Onsager's lower bound for W¹⁷⁺

The tungsten ion W¹⁷⁺ has 57 electrons and a fixed nucleus, with H = Σᵢ(−½∇ᵢ² − 74/rᵢ) + W (continuum, nonrelativistic, atomic units), where W sums 1/rᵢⱼ over 1596 pairs. Bound its lowest energy E by replacing W with a one-electron potential.

Bounds are rounded outwards (lower ones down, upper ones up). Gaps and percentages come from the printed numbers.

The Hartree–Fock determinant [Kr] 4d¹⁰ 4f¹¹ ⁴I° gives E ≤ −15185. Its repulsion, 4967, is a spherical Hartree energy of 5257 less X = 290 for exchange and self-interaction. Dropping W leaves hydrogenic shells with 2, 8, 18 and 29 electrons, so E ≥ −74²(2/2 + 8/8 + 18/18 + 29/32) ≥ −21391.

Smear each electron into a unit cloud ∝ exp(−|x − xᵢ|²/s²). By Newton's theorem two clouds repel by at most 1/rᵢⱼ, and the 57 clouds minus any screening charge σ have positive Coulomb energy, a square that we drop. If σ is a sum of Gaussians with charges q and radii a,

W ≥ Σᵢu(rᵢ) − D,  u(r) = Σq erf(r/√(a² + s²))/r − 1/(√(2π)s),  D = ΣΣqq′/√(π(a² + a′²)).

The electrons are now independent, so E is at least the sum of the 57 lowest levels of −½∇² − 74/r + u, less D. One Gaussian, with q = 47.3, a = 0.2 and s = 0.058, makes u = 47.3 erf(r/√0.043364)/r − 1/(0.058√(2π)) and D = 47.3²/(0.2√(2π)) ≤ 4462.75. Sturm counts bound the levels from below, per electron: 1s² −2489.66, 2s² −449.26, 2p⁶ −445.37, 3s² −114.60, 3p⁶ −108.83, 3d¹⁰ −95.89, 4s² −48.20, 4p⁶ −45.32, 4d¹⁰ −39.35, 4f¹¹ −30.28, so E ≥ −11486.04 − 4462.75 ≥ −15949.

Mean radii run from 0.020 to 0.51, so let each electron take, at each r, the allowed s that makes u largest. Each row refits the parameters (the first four rows start from the later ones), and its gap is measured from −15185.

Gaussians in σ | total charge | allowed widths | E ≥ | gap | gap/X | seconds
1 | 47.3 | 0.058 | −15949 | 764 | 2.63 | 0.5
4 | 56.8 | 0.048 | −15709 | 524 | 1.81 | 0.6
4 | 56.7 | 0.029, 0.092 | −15544 | 359 | 1.24 | 0.8
4 | 57.01 | 0.023, 0.053, 0.13 | −15500 | 315 | 1.09 | 0.7
1 | 45.7 | all | −15801 | 616 | 2.12 | 0.3
2 | 54.8 | all | −15492 | 307 | 1.06 | 0.5
3 | 56.7 | all | −15464 | 279 | 0.962 | 1
4 | 56.8 | all | −15462 | 277 | 0.955 | 2

Of the first row's gap, more Gaussians alone remove 31%, free widths alone 19%, and both 64%.

With the single width 0.048, (q, a) = (1.2, 0.047), (5.3, 0.067), (16.6, 0.14), (33.7, 0.42) gives D ≤ 4930.65 and, per electron, the lower bounds 1s² −2440.82, 2s² −423.01, 2p⁶ −413.62, 3s² −111.14, 3p⁶ −104.49, 3d¹⁰ −89.46, 4s² −38.52, 4p⁶ −35.55, 4d¹⁰ −29.58, 4f¹¹ −21.68, so E ≥ −10777.82 − 4930.65 ≥ −15709.

The last row's (q, a) = (1.7, 0.02), (6, 0.057), (16.6, 0.15), (32.5, 0.42) gives D ≤ 5179.52 (the unrounded sum of self-energies near 57.6, 252, 733, 1003 and cross terms near 191, 210, 148, 700, 519, 1365). At a few radii, with one term for each Gaussian and the smeared electron's self-energy last, adding the terms as rounded:

r | best s | u(r) | screened charge 74 − ru
0.01 | 0.014 | 74 + 114 + 124 + 87 − 28 = 371 | 70.3
0.02 | 0.016 | 62 + 110 + 123 + 87 − 25 = 357 | 66.9
0.05 | 0.025 | 33.1 + 89.3 + 118.9 + 86.8 − 16.0 = 312.1 | 58.4
0.1 | 0.040 | 17.0 + 57.5 + 105.9 + 85.3 − 10.0 = 255.7 | 48.4
0.2 | 0.066 | 8.5 + 30.0 + 76.0 + 80.3 − 6.0 = 188.8 | 36.2
0.5 | 0.15 | 3.40 + 12.00 + 33.17 + 57.66 − 2.66 = 103.57 | 22.2
1 | 0.36 | 1.70 + 6.00 + 16.60 + 32.16 − 1.11 = 55.35 | 18.7

Its lowest levels, beside those of the bare nucleus:

subshell | electrons | −74²/2n² | level ≥ | running sum
1s | 2 | −2738 | −2381.62 | −4763.24
2s | 2 | −685 | −408.12 | −5579.48
2p | 6 | −685 | −393.34 | −7939.52
3s | 2 | −304 | −106.12 | −8151.76
3p | 6 | −304 | −98.99 | −8745.70
3d | 10 | −304 | −85.35 | −9599.20
4s | 2 | −171 | −33.49 | −9666.18
4p | 6 | −171 | −30.41 | −9848.64
4d | 10 | −171 | −24.66 | −10095.24
4f | 11 | −171 | −16.98 | −10282.02

So E ≥ −10282.02 − 5179.52 ≥ −15462, and the gap of 277 is 1.8% of the upper bound's size and 5.6% of the repulsion. Deleting each Gaussian in turn, without refitting, costs 58, 330, 1011 and 1141.

Evaluating each step in the determinant splits the gap (uncertified):

source | first row | last row
smearing | 320 | 121
square: clouds about their spherical mean | 207 | 153
square: that mean minus σ | 199 | 1
the rest: orbital relaxation, mesh and rounding | 38 | 2

The hole energy, u minus the potential of σ, stands in for exchange. Per electron:

orbital | ⟨r⟩ | s there | exchange | hole energy | ratio
1s | 0.020 | 0.016 | −25.9 | −39.2 | 1.5
2s | 0.086 | 0.036 | −10.6 | −18.4 | 1.7
2p | 0.073 | 0.032 | −10.5 | −20.5 | 2.0
3s | 0.22 | 0.071 | −5.25 | −9.58 | 1.8
3p | 0.21 | 0.069 | −5.12 | −10.1 | 2.0
3d | 0.18 | 0.061 | −4.95 | −10.6 | 2.1
4s | 0.48 | 0.14 | −2.68 | −4.89 | 1.8
4p | 0.49 | 0.14 | −2.53 | −4.89 | 1.9
4d | 0.50 | 0.15 | −2.24 | −4.76 | 2.1
4f | 0.51 | 0.15 | −1.89 | −4.40 | 2.3

Summed over the determinant's electrons, hole energies overshoot exchange by 27, 76, 95 and 71 in shells n = 1, 2, 3 and 4. The gap is 17 times the 4f orbital's binding energy, 15.9, far too coarse for ionization energies.